Weighted clusters for the SU(3) Heisenberg model on the J₁–J₂–J₃ square lattice, J = (1, 1, 0.4)

SU(3) spins, each with three colours, sit on the infinite J₁–J₂–J₃ square lattice. Its 2D cell has one site (A), and A(1,0) is A shifted by (1,0) cells. Each cell's six bonds form three symmetry classes:
class 1, J₁ = 1: A–A(1,0), A–A(0,1) (first neighbours, making a connected net)
class 2, J₂ = 1: A–A(1,1), A–A(1,−1) (second neighbours, making separate nets)
class 3, J₃ = 0.4: A–A(2,0), A–A(0,2) (third neighbours, making separate nets)
H = Σ J Pᵢⱼ counts each bond once. Pᵢⱼ swaps two sites' colours. Bound the ground-state energy per site, e.

Bounds are rounded outwards (lower ones down, upper ones up), and a tiny safety margin can shift even round values. Gaps and percentages come from the printed numbers.

Let p₁, p₂, p₃ be the means of ⟨P⟩ over each class. Then e = 2p₁ + 2p₂ + 0.8 p₃. The contents of Young diagrams with at most three rows show 4p₁ + 4p₂ ≥ −2 on an eight-arm star and 4p₁ + 4p₂ + 4p₃ ≥ −2 on a twelve-arm star. Multiplying by 0.3 and 0.2 and summing gives e ≥ −1.0000.

Any state bounds e from above. These repeat a unit along the given cell vectors, perhaps with commuting or disjoint gates on top, so that interval arithmetic can evaluate them on the infinite lattice.
optimized unit | repeated by | e ≤
five unentangled spins | (2,−1) (1,2) | 0.8 + 10⁻⁶
one 9-site cluster | (4,−1) (1,2) | 0.1559
one 9-site cluster joined by three 3-site gates | (4,−1) (1,2) | 0.1548

For Anderson's cluster bound, spread one cell's total couplings, 2 for p₁, 2 for p₂ and 0.8 for p₃, over the matching terms in a cluster, to make an operator W. Averaged over its symmetry copies, ⟨W⟩ = e in the ground state, so e ≥ λ for its lowest eigenvalue λ. The weights can be tuned, and other terms added with weights that cancel over equivalent places, since neither changes that average. These are five of 38 clusters tried with tuned weights, each the best trade-off of bound and simplicity in its size range, except IV, picked as a weaker contrast:
I, a tetrahedron with two of its 20 neighbours: A, A(1,0), A(0,−1), A(1,−1), A(−1,−1), A(0,−2)
II, a square with four of its 24 neighbours: A, A(1,0), A(1,2), A(0,2), A(0,1), A(1,1), A(−1,1), A(2,1)
III, a square with five of its 24 neighbours: A, A(1,0), A(1,2), A(0,2), A(0,1), A(1,1), A(−1,1), A(2,1), A(−1,0)
IV, A with eight of its twelve neighbours: A, A(1,0), A(−1,0), A(0,1), A(0,−1), A(1,1), A(1,−1), A(−1,1), A(−1,−1)
V, a tetrahedron with seven of its 20 neighbours: A, A(1,0), A(0,−1), A(1,−1), A(−1,−2), A(−1,−1), A(0,−2), A(−1,0), A(1,−2), A(0,1), A(2,−1)

The table has certified lower bounds on e, with the number of free weights in brackets. The gap is from a row's best bound to the best trial state's energy, relative to 1.4452, that state's depth below the infinite-temperature energy 1.6.
cluster | sites | bonds by class | equal weights | tuned weights | added pair terms | added three-site terms | gap | seconds
I | 6 | 6+5+2 | −1.5334 | −1.0501 (5) | none free | −1.0501 (11) | 83% | 0.2
II | 8 | 9+8+4 | −0.9818 | −0.7567 (5) | −0.7547 (6) | −0.7251 (14) | 61% | 1
III | 9 | 11+9+5 | −1.0490 | −0.6082 (22) | −0.6040 (29) | −0.5513 (96) | 49% | 5
IV | 9 | 12+8+6 | −1.0183 | −0.6487 (3) | none free | −0.5338 (9) | 48% | 2
V | 11 | 14+12+8 | −0.7426 | −0.3940 (16) | −0.3898 (24) | not run | 38% | 12
On V, tuned weights close 39% of the gap from −0.7426 and added pair terms 0.47%.

Number the sites of IV from 1 to 9. Each row's terms share its weight evenly.
for | terms | equal weight | mean in a ground state of that W | tuned weight
p₁ | 1–2, 1–3, 1–4, 1–5 | 2/3 | 0.352 | 1.377
p₁ | 2–6, 2–7, 3–8, 3–9, 4–6, 4–8, 5–7, 5–9 | 4/3 | −0.348 | 0.623
p₂ | 1–6, 1–7, 1–8, 1–9 | 1 | −0.352 | 0.981
p₂ | 2–4, 2–5, 3–4, 3–5 | 1 | −0.366 | 1.019
p₃ | 2–3, 4–5 | 4/15 | 0.071 | 0.491
p₃ | 6–7, 6–8, 7–9, 8–9 | 8/15 | −0.167 | 0.309
Equal weights let p₁ be −0.348 on 2–6 but 0.352 on the equivalent 1–2. Tuning gives these two terms the weights 0.078 and 0.34, and both means become 0.099 in a mixture of the tuned W's lowest states. For the Young diagrams [3,3,3], [4,3,2], [4,4,1], [5,2,2], [5,3,1], W's lowest levels are −0.6488, −0.6487, −0.4909, −0.4412, −0.3451, and no other sector goes below the least of them. With these rounded weights, interval Cholesky factorization proves W ≥ −0.6488, so e ≥ −0.6488. The table's −0.6487 comes from a separate certificate, with the weights tuned to seven decimals.

The best lower bound is the table's entry for V with added pair terms, whose certificate isn't printed. So −0.3898 ≤ e ≤ 0.1548, which is 0.6452 to 1.1898 below the unentangled state's 0.8.
uncertified mean | optimum of cluster V | best trial state | difference × coefficient in e
p₁ | −0.0205 | −0.0776 | −0.1142
p₂ | −0.2308 | 0.0276 | 0.5168
p₃ | 0.1410 | 0.3185 | 0.1420
The last column adds up to 0.5446, which is cluster V's gap.

Retuning cluster III, without added terms, at other values of J₃ gives these bounds, beside its uncertified means:
J₃ | e ≥ | p₁ | p₂ | p₃
−0.2 | −1.1716 | −0.11 | −0.30 | 0.87
0 | −0.8582 | −0.08 | −0.35 | 0.63
0.2 | −0.6702 | −0.02 | −0.38 | 0.32
0.6 | −0.7203 | −0.01 | −0.02 | −0.56
0.8 | −0.9764 | −0.03 | 0.11 | −0.71
1.2 | −1.5874 | −0.04 | 0.20 | −0.80